The ground-state spin of Fe₉ as a 9-site fragment of the triangular lattice

All 9 sites are Fe³⁺ (s = 5/2). H = Σ J Sᵢ·Sⱼ over 10 bonds (model values, cm⁻¹):
J = 60 on 1–2, 2–4, 3–4, 3–5, 4–5, 5–6, 5–7, 6–7, 7–8, 8–9
Without diagonalizing, which total spin from 1/2 to 45/2 has the least energy E(S)? M is the total Sᶻ.

Bounds are rounded outwards (lower ones down, upper ones up). Differences and the percentage come from the printed bounds.

Lieb–Mattis fails on the loop 3–4–5–3, with its 3 antiferromagnetic bonds. A best collinear state turns 2, 5, 8 down and frustrates 3–4, 6–7, for an energy −3750 + 2×750 = −2250 and |M| = 15/2. Others tie with it at |M| = 5/2.

S(A) sums the spins on the sites A, and a ⊗ b → c gives the sizes of two spins and of their sum. In a coupled state Sᵢ acts as gᵢS(A) (projection theorem), with g = 1 at first. Joining A to B adds the energy K times the product S(A)·S(B), where K = Σ J gᵢgⱼ over the bonds between them:
  Align S(1,4) to 5: g = 1/2.
  Align S(7,9) to 5: g = 1/2.
  S(1,4) with S₂, 5 ⊗ 5/2 → 5/2: product (8.75 − 30 − 8.75)/2 = −15, K = 2×60×(1/2) = 60, energy −900; g scales by (30 − 15)/8.75 = 12/7 and −5/7.
  S(1,2,4) with S₃, 5/2 ⊗ 5/2 → 2: product (6 − 8.75 − 8.75)/2 = −5.75, K = 60×(6/7) = 360/7, energy −2070/7; g scales by 1/2 and 1/2.
  S(7,9) with S₈, 5 ⊗ 5/2 → 5/2: product (8.75 − 30 − 8.75)/2 = −15, K = 2×60×(1/2) = 60, energy −900; g scales by (30 − 15)/8.75 = 12/7 and −5/7.
  S₆ with S(7,8,9), 5/2 ⊗ 5/2 → 2: product (6 − 8.75 − 8.75)/2 = −5.75, K = 60×(6/7) = 360/7, energy −2070/7; g scales by 1/2 and 1/2.
  S(1,2,3,4) with S(6,7,8,9), 2 ⊗ 2 → 4: product (20 − 6 − 6)/2 = 4, K = 0, energy 0; g scales by 1/2 and 1/2.
  S(1,2,3,4,6,7,8,9) with S₅, 4 ⊗ 5/2 → 3/2: product (3.75 − 20 − 8.75)/2 = −12.5, K = 2×60×(1/4) + 2×60×(3/14) = 390/7, energy −4875/7.
So min E ≤ −2×900 − 2×2070/7 − 4875/7 = −21615/7, with S = 3/2. A matrix-product state certifies E(3/2) ≤ −3145.6. Any sector with a lower bound above that is out.

Split H − 184M into solvable pieces, whose minima add up to a lower bound. M′ is a piece's own M:
  46 S₁·S₂ − 92M′ is least at 5/2 ⊗ 5/2 → 1: 46×(−7.75) − 92×1 = −448.5; likewise S₈·S₉
  46 S₂·S₄ − 43M′ is least at 5/2 ⊗ 5/2 → 0: 46×(−8.75) − 43×0 = −402.5; likewise S₇·S₈
  14 S₂·S(1,4) − 49M′ is least at 5/2 ⊗ 5 → 5/2: 14×(−15) − 49×(5/2) = −332.5; likewise S₈·S(7,9)
  30 S(3,4,5)² − 92M′ is least at spin 3/2: 30×3.75 − 92×(3/2) = −25.5; likewise S(5,6,7)²
Bonds in several pieces get their full J: 46 + 14 = 60 on 1–2, 2–4 (and bonds equivalent by symmetry). The pieces' fields total 92 + 49 = 141 on 1, 9; 92 + 49 + 43 = 184 on 2, 4, 7, 8; 92 on 3, 6; 2×92 = 184 on 5. The field missing on single spins costs at most 2×43×(5/2) + 2×92×(5/2) = 675. Subtract the squares' s(s+1) terms, 1575. The sum is −2×448.5 − 2×402.5 − 2×332.5 − 2×25.5 − 675 − 1575 = −4668, so at M = S, E(S) ≥ −4668 + 184S. That reaches −3145.6 at S ≈ 8.27, and excludes S ≥ 17/2.

A moment bound minimizes ⟨H⟩ requiring only ⟨O†O⟩ ≥ 0 for spin polynomials O of a given degree (at degree 3, scalars and vectors on connected sites), and that S² acts as S(S+1) in the moments used. Optimality adds two facts about a sector's lowest state: ⟨[H, Sᵢ·Sⱼ×Sₖ]⟩ = 0, and ⟨[O, [H, O]]⟩ ≥ 0 for O = Σ c Sᵢ·Sⱼ. Certified bounds on E(S) (costs are for S = 3/2), with a dash where one wasn't run:
S | multiplets | degree 1 (20 moments, <0.1 s) ≥ | degree 2 (366, 0.3 s) ≥ | + optimality (366, 0.4 s) ≥ | + degree 3 (871, 1 s) ≥ | trial ≤
1/2 | 26,775 | −3640.5 | −3165.7 | −3159.8 | −3142.5 | −3129.9
3/2 | 50,904 | −3666.5 | −3174.6 | −3170.2 | −3152.6 | −3145.6
5/2 | 70,146 | −3675.1 | −3169.1 | −3165.3 | −3148.0 | −3133.0
7/2 | 83,000 | −3666.0 | −3147.5 | −3143.6 | – | –
9/2 | 88,900 | −3637.8 | −3106.7 | – | – | –
11/2 | 88,200 | −3587.8 | −3042.7 | – | – | –
13/2 | 82,005 | −3513.1 | −2951.5 | – | – | –
15/2 | 71,904 | −3409.8 | −2827.9 | – | – | –
The spins not listed are already excluded.

Degree 1 removes none; degree 2 removes S = 9/2 to 15/2; optimality removes S = 7/2; degree 3 removes S = 1/2. E(3/2) is enclosed to 7 cm⁻¹ (0.22% of 3145.6). The bounds don't decide between S = 3/2 and 5/2. The trial energy for S = 5/2 is 12.6 cm⁻¹ above that for 3/2, and E(5/2) is enclosed to 15.

Uncertified mean ⟨Sᶻᵢ⟩ at M = S = 3/2 in the last relaxation (trial state in brackets): 0.82 (0.82) on {1,9}, −0.72 (−0.73) on {2,8}, 0.55 (0.57) on {3,6}, 0.76 (0.78) on {4,7}, −1.33 (−1.38) on {5}. Over all sites they add up to M, apart from rounding.